Weighted Anderson clusters for the spin-(1, 1, ½, ½) Heisenberg ladder with alternating rungs

Each cell n ∈ ℤ has spins aₙ, bₙ, cₙ and dₙ of lengths 1, 1, ½ and ½ (ħ = 1), and

H = Σₙ [aₙ·cₙ + bₙ·dₙ + cₙ·aₙ₊₁ + dₙ·bₙ₊₁ + 0.5 aₙ·bₙ + 0.25 cₙ·dₙ].

Bound the ground-state energy per cell, e, by sharing each coupling among its copies in a finite cluster, equally and then optimally.

Gaps and percentage ranges come from the printed, rounded bounds, and the ranges are rounded outwards (lower ends down, upper ends up).

If the translates of K add up to H, then e is at least K's lowest level. All bounds are verified and rounded outwards. On the consecutive sites a₁, b₁, c₁, d₁, a₂, b₂ (written a₁…b₂), equal shares give

K = a₁·c₁ + b₁·d₁ + c₁·a₂ + d₁·b₂ + (1/4) (a₁·b₁ + a₂·b₂ + c₁·d₁).

The lowest sectors of K begin at −3.77702 for total spin 0 (9 multiplets), −3.577 for 1 (21), −3.183 for 2 (21) and −2.613 for 3 (13). So e ≥ −3.778.

On a₁…c₂, equal shares give

K = (1/2) (a₁·c₁ + a₂·c₂) + b₁·d₁ + c₁·a₂ + d₁·b₂ + (1/4) (a₁·b₁ + a₂·b₂ + c₁·d₁).

The lowest sectors of K begin at −3.7523 for total spin ½ (30 multiplets), −3.476 for 3/2 (42), −2.972 for 5/2 (34) and −2.152 for 7/2 (18). So e ≥ −3.753.

The lowest multiplet has ⟨a₁·c₁⟩ = −0.58 and ⟨a₂·c₂⟩ = −0.87; ⟨a₁·b₁⟩ = −1.57 and ⟨a₂·b₂⟩ = −1.11. To first order, moving part of a positive coupling to a copy with a higher mean raises the level. Optimizing and rounding gives

K = 0.7 a₁·c₁ + 0.3 a₂·c₂ + b₁·d₁ + c₁·a₂ + d₁·b₂ + 0.1 a₁·b₁ + 0.4 a₂·b₂ + 0.25 c₁·d₁.

The lowest sectors of K begin at −3.6932 for total spin ½, −3.498 for 3/2, −3.127 for 5/2 and −2.341 for 7/2. So e ≥ −3.694.

Matrix-product states of bond dimension χ give e ≤ −3.015 (χ = 2), −3.434 (χ = 4), −3.467 (χ = 8), −3.490 (χ = 16), −3.493 (χ = 32) and −3.494 (χ = 48). For 11 of the 20 clusters tried, picked by their results, the table has the lower bound with equal shares, that level's total spin, and the bound with optimized shares. A gap is the distance to −3.494 as a fraction of |e| ≈ 3.494.

cluster | spins | states | equal shares | total spin | gap | optimized | gap | time
c₁…d₂ | 6 | 144 | −4.222 | 0 | 21% | −4.222 | 21% | 0.02 s
b₁…c₂ | 6 | 216 | −3.823 | 3/2 | 9.4% | −3.823 | 9.4% | 0.01 s
d₁…a₃ | 6 | 216 | −3.823 | 3/2 | 9.4% | −3.823 | 9.4% | 0.01 s
a₁…b₂ | 6 | 324 | −3.778 | 0 | 8.1% | −3.778 | 8.1% | 0.01 s
a₁…c₂ | 7 | 648 | −3.753 | ½ | 7.4% | −3.694 | 5.7% | 0.05 s
a₁…d₂ | 8 | 1296 | −3.873 | 0 | 11% | −3.664 | 4.9% | 0.08 s
c₁…c₃ | 9 | 2592 | −3.798 | ½ | 8.7% | −3.629 | 3.9% | 0.1 s
a₁…a₃ | 9 | 3888 | −3.712 | 1 | 6.2% | −3.607 | 3.2% | 0.2 s
a₁…b₃ | 10 | 11664 | −3.665 | 0 | 4.9% | −3.582 | 2.5% | 1 s
b₁…c₃ | 10 | 7776 | −3.678 | 3/2 | 5.3% | −3.582 | 2.5% | 0.5 s
b₁…d₃ | 11 | 15552 | −3.718 | 1 | 6.4% | −3.574 | 2.3% | 1 s

So −3.574 ≤ e ≤ −3.494. The lower bound comes from the row b₁…d₃, whose shares are listed below. Optimized, a₁…d₂ already beats the −3.665 of ten spins with equal shares. The cluster c₁…d₂, which cuts a₁·c₁, b₁·d₁ on the left and c₂·a₃, d₂·b₃ on the right, leaves an optimized gap of 0.728, which is 2.6 times the 0.284 of a₁…b₂, which cuts c₀·a₁, d₀·b₁ on the left and a₂·c₂, b₂·d₂ on the right. On c₁…c₃ optimizing gains 0.169. With the rest kept equal, reweighting aₙ·cₙ, cₙ·aₙ₊₁ and dₙ·bₙ₊₁ alone recovers 80% of the unrounded gain; aₙ·bₙ alone, 10%; cₙ·dₙ alone, 1% (separate gains need not add up).

On b₁…d₃, the rounded shares below, listed from left to right, prove e ≥ −3.574. At the optimum, some state of the lowest level gives all copies of a term one mean. The means are uncertified.

term | copies' means at equal shares | new shares | common mean at the optimum | trial state
aₙ·cₙ | −0.66, −0.93 | 0.85, 0.15 | −0.723 | −0.699
bₙ·dₙ | −0.64, −0.58, −0.89 | 0.33, 0.59, 0.08 | −0.714 | −0.699
cₙ·aₙ₊₁ | −0.92, −0.71 | 0.21, 0.79 | −0.726 | −0.699
dₙ·bₙ₊₁ | −0.78, −0.79 | 0.52, 0.48 | −0.713 | −0.699
aₙ·bₙ | −1.19, −1.08 | 0.32, 0.18 | −1.293 | −1.295
cₙ·dₙ | −0.18, −0.20, −0.23 | 0.03, 0.27, −0.05 | −0.205 | −0.209

The classical energy is −2.5625, so fluctuations deepen it by 36.3 to 39.5%. Linear spin-wave theory gives −3.4261, above [−3.574, −3.494].

With coupling J on cₙ·dₙ, the cluster a₁…c₂ has these rounded best shares. The upper bounds use χ ≤ 16.

J | equal-share bound | shares of aₙ·cₙ | aₙ·bₙ | e ≥ | e ≤
0.125 | −3.732 | 0.7, 0.3 | 0.1, 0.4 | −3.672 | −3.465
0.375 | −3.776 | 0.7, 0.3 | 0.1, 0.4 | −3.718 | −3.517
0.5 | −3.801 | 0.7, 0.3 | 0.1, 0.4 | −3.743 | −3.546
0.75 | −3.857 | 0.7, 0.3 | 0.1, 0.4 | −3.800 | −3.610